Is the CCSD density matrix that of any state? Arsine (AsH₃) with As–H1 at 2.6 Å, (8e, 7o)

The model geometry is C3v, with these bond lengths in Å: each As–H 1.52. Angle: H1–As–H2 92°. From there As–H1 is set to 2.6 Å, the pieces moving rigidly. H is the Coulomb Hamiltonian of 8 electrons in the 7 natural orbitals of a ¹A′ CASSCF/cc-pVDZ solution, with 14 inner orbitals (10 a′, 4 a″) kept full. This finite model is defined by its integrals in double precision, and its lower bounds say nothing about the continuum.

Orbitals (Cs labels; main atomic weights):
1 (a′): on As; As 4s 84%, H2/H3 1s 10%
2 (a′): σ(As–H2, As–H3); As 4p 61%, H2/H3 1s 38%
3 (a″): σ(As–H2, As–H3); H2/H3 1s 53%, As 4p 45%
4 (a′): σ(As–H1); H1 1s 51%, As 4p 49%
5 (a′): σ*(As–H1); As 4p 51%, H1 1s 49%
6 (a″): σ*(As–H2, As–H3); As 4p 54%, H2/H3 1s 45%
7 (a′): σ*(As–H2, As–H3); H2/H3 1s 48%, As 4p 34%

The determinant Φ with occupations |2222000⟩ lies at −2235.7690 hartree. E is H's lowest singlet eigenvalue, in millihartree (mEh) from there, and −E will be called the correlation energy. Which positivity conditions do the CCSD moments break, and does that take the CCSD energy below E?

Energy bounds are rounded outwards (lower ones down, upper ones up), and the Hartree–Fock, MP2, CCSD and CCSD(T) energies towards E. The bounds' gaps, and the percentages that follow, come from the printed numbers.

⟨H⟩ is linear in the one- and two-electron density matrices (the moments), so its minimum under conditions that every state obeys is a lower bound, here certified in interval arithmetic. The minimizing moments are called the optimum. With annihilators a, occupations n = a†a and their total N, ⟨B†B⟩ ≥ 0 for any linear combination B of monomials aa (D), a†a† (Q) or a†a (G). For aaa (T1) or a†aa (T2), the three-electron terms cancel in ⟨B†B + BB†⟩ ≥ 0. The moments are spin-invariant, and obey the sum rules ⟨X(N − 8)⟩ = ⟨XS_z⟩ = 0 for X = 1 or a†a.

Full CI (260 ¹A′ functions) gives a state Ψ with the leading weights |2222000⟩ 0.820, |2220200⟩ 0.146, |2112011⟩ 0.010, |2202020⟩ 0.0052, |2022020⟩ 0.0027, |2202002⟩ 0.0027. Ψ proves E ≤ −100.772 and is numerically exact, so a lower bound's gap to that is its own slack. MP2, CCSD (iterated from the CISD amplitudes) and CCSD(T) are floating-point values for the same H, on the restricted Hartree–Fock solution that Φ relaxes to. Its HOMO–LUMO gap is 0.36 hartree. In mEh from Φ, it lies at −0.990, MP2 at −56.533, CCSD at −100.633 and CCSD(T) at −100.803.

The CCSD moments are symmetrized matrix elements between its left (Λ) and right states. They obey the sum rules and give its energy, but since the two states differ, squares need not be positive. Like the optima, they are uncertified. In this selection, n with no arrow counts both spins, and S is an orbital's spin.
rounded mean of | Ψ | CCSD | DQG+T1+T2 | DQG
n₁ | 1.994 | 1.994 | 1.994 | 1.984
n₂ | 1.973 | 1.973 | 1.973 | 1.969
n₃ | 1.967 | 1.968 | 1.967 | 1.962
n₄ | 1.696 | 1.696 | 1.696 | 1.699
n₅ | 0.305 | 0.305 | 0.305 | 0.316
n₆ | 0.036 | 0.036 | 0.036 | 0.040
n₇ | 0.028 | 0.028 | 0.028 | 0.030
a†₅↑a†₅↓a₄↓a₄↑ | −0.356 | −0.357 | −0.356 | −0.351
a†₆↑a†₆↓a₃↓a₃↑ | −0.078 | −0.078 | −0.078 | −0.086
a†₆↑a†₆↓a₂↓a₂↑ | −0.056 | −0.057 | −0.056 | −0.051
S₆·S₇ | −0.009 | −0.009 | −0.009 | −0.005
S₂·S₃ | −0.009 | −0.009 | −0.009 | −0.006

An eigenvalue is the least value of a condition's mean square over B with coefficients of norm 1. For the CCSD moments:
condition | eigenvalue | its operator B
D | −0.00011 | 0.62 a₆↓a₆↑ − 0.55 a₅↓a₅↑ + 0.51 a₇↓a₇↑ − 0.23 a₄↓a₄↑ + …
Q | −0.00013 | 0.70 a†₄↑a†₄↓ − 0.49 a†₂↑a†₂↓ − 0.36 a†₃↑a†₃↓ + 0.29 a†₅↑a†₅↓ − 0.19 a†₁↑a†₁↓ + …
G | −0.00036 | 0.61 a†₃↑a₆↓ − 0.52 a†₄↑a₅↓ + 0.51 a†₂↑a₇↓ + 0.20 a†₅↑a₄↓ − 0.19 a†₁↑a₇↓ + …
T1 | −0.00007 | 0.45 a₆↑a₅↓a₁↑ − 0.41 a₆↓a₅↑a₁↑ − 0.41 a₆↓a₅↑a₂↑ + 0.35 a₆↑a₅↓a₂↑ − 0.29 a₇↓a₅↑a₃↑ + …
T2 | −0.0015 | 0.50 a†₄↓a₅↓a₅↑ − 0.50 n₅↑a₄↑ − 0.50 n₅↓a₄↑ + 0.40 n₄↓a₄↑ − 0.14 n₆↓a₄↑ + …

CCSD violates D, for example on orbitals 3 [σ(As–H2, As–H3)], 4 [σ(As–H1)], 5 [σ*(As–H1)] and 6 [σ*(As–H2, As–H3)]. Take B₁ = a₄↑a₃↑ and B₂ = a₆↑a₅↑.
rounded mean of | Ψ | CCSD
B₁†B₁ = n₃↑n₄↑ | 0.834220 | 0.831801
B₂†B₂ = n₅↑n₆↑ | 0.002657 | 0.000021
B₁†B₂ = a†₃↑a†₄↑a₆↑a₅↑ | −0.003601 | −0.004561
In the last column the cross term's size exceeds the Cauchy–Schwarz limit √(0.831801×0.000021) = 0.004179. For B = B₁ + 147B₂, ⟨B†B⟩ = 0.831801 + 21609×0.000021 − 294×0.004561 = −0.055344, against 57.190639 in Ψ.

CCSD violates Q, for example on orbitals 4 [σ(As–H1)] and 5 [σ*(As–H1)]. Take B₁ = a†₅↑a†₅↓ and B₂ = a†₄↑a†₄↓.
rounded mean of | Ψ | CCSD
B₁†B₁ = (1−n₅↑)(1−n₅↓) = 1 − n₅↑ − n₅↓ + n₅↑n₅↓ | 0.84580 | 0.84564
B₂†B₂ = (1−n₄↑)(1−n₄↓) = 1 − n₄↑ − n₄↓ + n₄↑n₄↓ | 0.15030 | 0.15032
B₁†B₂ = a₅↓a₅↑a†₄↑a†₄↓ = a†₄↑a†₄↓a₅↓a₅↑ | −0.35646 | −0.35658
In the last column the cross term's size exceeds the Cauchy–Schwarz limit √(0.84564×0.15032) = 0.35653. For B = 8B₁ + 19B₂, ⟨B†B⟩ = 64×0.84564 + 361×0.15032 − 304×0.35658 = −0.01384, against 0.02566 in Ψ.

CCSD violates G, for example on orbitals 3 [σ(As–H2, As–H3)], 4 [σ(As–H1)], 5 [σ*(As–H1)] and 6 [σ*(As–H2, As–H3)]. Take B₁ = a†₅↑a₃↑, B₂ = a†₅↓a₃↓ and B₃ = a†₄↑a₆↑.
rounded mean of | Ψ | CCSD
B₁†B₁ = n₃↑(1−n₅↑) = n₃↑ − n₃↑n₅↑ | 0.834013 | 0.831651
B₂†B₂ = n₃↓(1−n₅↓) = n₃↓ − n₃↓n₅↓ | 0.834013 | 0.831651
B₃†B₃ = (1−n₄↑)n₆↑ = n₆↑ − n₄↑n₆↑ | 0.003003 | 0.000421
B₁†B₂ = a†₃↑a₅↑a†₅↓a₃↓ = −a†₃↑a†₅↓a₅↑a₃↓ | 0.000137 | 0.000184
B₁†B₃ = a†₃↑a₅↑a†₄↑a₆↑ = a†₃↑a†₄↑a₆↑a₅↑ | −0.003601 | −0.004561
B₂†B₃ = a†₃↓a₅↓a†₄↑a₆↑ = a†₃↓a†₄↑a₆↑a₅↓ | −0.017624 | −0.018528
For B = B₁ + 3B₂ + 127B₃, the last column gives ⟨B†B⟩ = 0.831651 + 9×0.831651 + 16129×0.000421 + 6×0.000184 − 254×0.004561 − 762×0.018528 = −0.168907, against 42.432197 in Ψ.

The lower bounds L are:
conditions | L | gap over −E | seconds
DQ | −155.348 | 54% | 0.06
DQG | −107.753 | 6.9% | 0.09
DQG+T1 | −103.149 | 2.4% | 0.2
DQG+T1+T2 | −100.841 | 0.068% | 1.3
Each comes with an identity ⟨H⟩ − L = a sum of squares, which holds for any moments that obey the sum rules. Split by condition, the certificates found give, in mEh:
certificate | moments | D | Q | G | T1 | T2 | rounding | ⟨H⟩ − L
DQ | Ψ | 24.727 | 29.848 | – | – | – | 0.001 | 54.576
DQ | CCSD | 24.935 | 29.779 | – | – | – | 0.001 | 54.715
DQG | Ψ | 0.384 | 1.887 | 4.709 | – | – | 0.001 | 6.981
DQG | CCSD | 0.369 | 1.866 | 4.884 | – | – | 0.001 | 7.120
DQG+T1 | Ψ | 0.065 | 0.416 | 0.739 | 1.156 | – | 0.001 | 2.377
DQG+T1 | CCSD | 0.111 | 0.411 | 0.869 | 1.124 | – | 0.001 | 2.516
DQG+T1+T2 | Ψ | 0.004 | 0.005 | 0.009 | 0.001 | 0.049 | 0.001 | 0.069
DQG+T1+T2 | CCSD | 0.011 | 0.003 | 0.041 | 0.003 | 0.150 | 0.000 | 0.208

CCSD is at least 0.139 mEh above E (about 0.14% of −E), although no state has its moments. CCSD(T) lies within the last pair of printed bounds, which do not say on which side of E it is. MP2 is at least 44.239 mEh above E (about 44% of −E).